Gap of an XYZ ferromagnet at its factorizing field on the Lieb lattice

Spins ½ sit on the Lieb lattice (each corner site has 4 neighbours; each edge site has 2 neighbours). H sums a term h over the bonds: P + Q, where P projects on |↑↑⟩ − 3|↓↓⟩ and Q on the singlet. Bound the least nonzero level Δ in the limit of large tori.

All bounds are rounded outwards (lower ones down, upper ones up). The percentage width comes from the printed bounds.

In Pauli matrices, h = 1/2 − (2/5)XX′ − (1/10)YY′ − (1/5)(Z + Z′). The two uniform products of |↑⟩ ± (√3/3)|↓⟩ have zero energy, and overlap by 1/2 per site. This H also governs the second moments of a random circuit of Haar gates on sites of dimension 2.

Upper bounds. Call one ground state's spin 0 and the orthogonal spin 1. Then h gives 01 the energy 4/5 and 11 the energy 2/5, with amplitude −1/5 for 01 ↔ 10 and −√3/5 for 01 ↔ 11. Waves of a few flips become orthogonal to both ground states on large tori. One flip spread evenly over all sites costs 8/3 × 3/5 = 8/5. The normalized uniform waves of one flip on corner sites, one flip on edge sites and two on bonds have the matrix [[16/5,−2√2/5,−2√3/5], [−2√2/5,8/5,−√6/5], [−2√3/5,−√6/5,18/5]], whose lowest level gives Δ ≤ 1.22. The best one-flip Bloch wave found gives Δ ≤ 1.43. Bloch waves of all configurations within 1, 2, 3 moves of one flip (7, 23, 79 per cell, 0.05 s) give 1.22, 1.16, 1.14, and 79.1% of the best one's weight is on single flips. Allowing up to 5 moves gains nothing in the first 3 digits.

Lower bounds come from H² ≥ γH. In H², products of disjoint bonds are ≥ 0, and adjacent ones obey {h,h′} ≥ −c(h + h′), with c set by the worse parity sector of three spins:
on ↑↑↑, ↓↓↑, ↓↑↓, ↑↓↓: h + h′ = [[2,−3,0,−3], [−3,14,−5,0], [0,−5,10,−5], [−3,0,−5,14]]/10, {h,h′} = [[1,−9,15,−9], [−9,45,−35,17], [15,−35,25,−35], [−9,17,−35,45]]/50, c = 2/5
Also h² = h. So each bond is left with γ = 1 − 4 × 2/5 ≈ −0.60, which proves nothing.

Knabe's argument squares the star of bonds at each site, which counts each adjacent pair once and each h² twice. The star of 4 at corner sites has gap ≥ 0.558 (a root of 25x³ − 130x² + 183x − 66) and the star of 2 at edge sites has gap 3/5. Then each bond is left with γ = 0.558 + 3/5 − 1, and Δ ≥ 0.158.
The octagons of bonds have gap ≥ 0.521. Square each instead, with weight 1/2 so that no product is overcounted, correct the count of h², and pay c for the adjacent pairs left over. Then each bond is left with γ = 1 × 0.521 − 2 × 2/5 ≈ −0.28, which proves nothing.

A semidefinite program instead splits H² − γH, sharing out its nearby products and each P and Q among clusters so that every cluster's operator is ≥ 0:
clusters added | shapes so far | unknown weights | Δ ≥ | seconds
three connected sites | 2 | 4 | fails (≈ −0.60) | 0.02
a site with its neighbours and all their mutual bonds | 3 | 7 | 0.163 | 0.04
loops of 8 sites | 4 | 15 | 0.432 | 0.5
all connected sets of 4 | 6 | 27 | 0.432 | 0.6
all connected sets of 5 | 11 | 69 | 0.502 | 0.7
Without the products of disjoint bonds, the last row would give 0.179.

So 0.502 ≤ Δ ≤ 1.14, a width of 56% of the upper bound.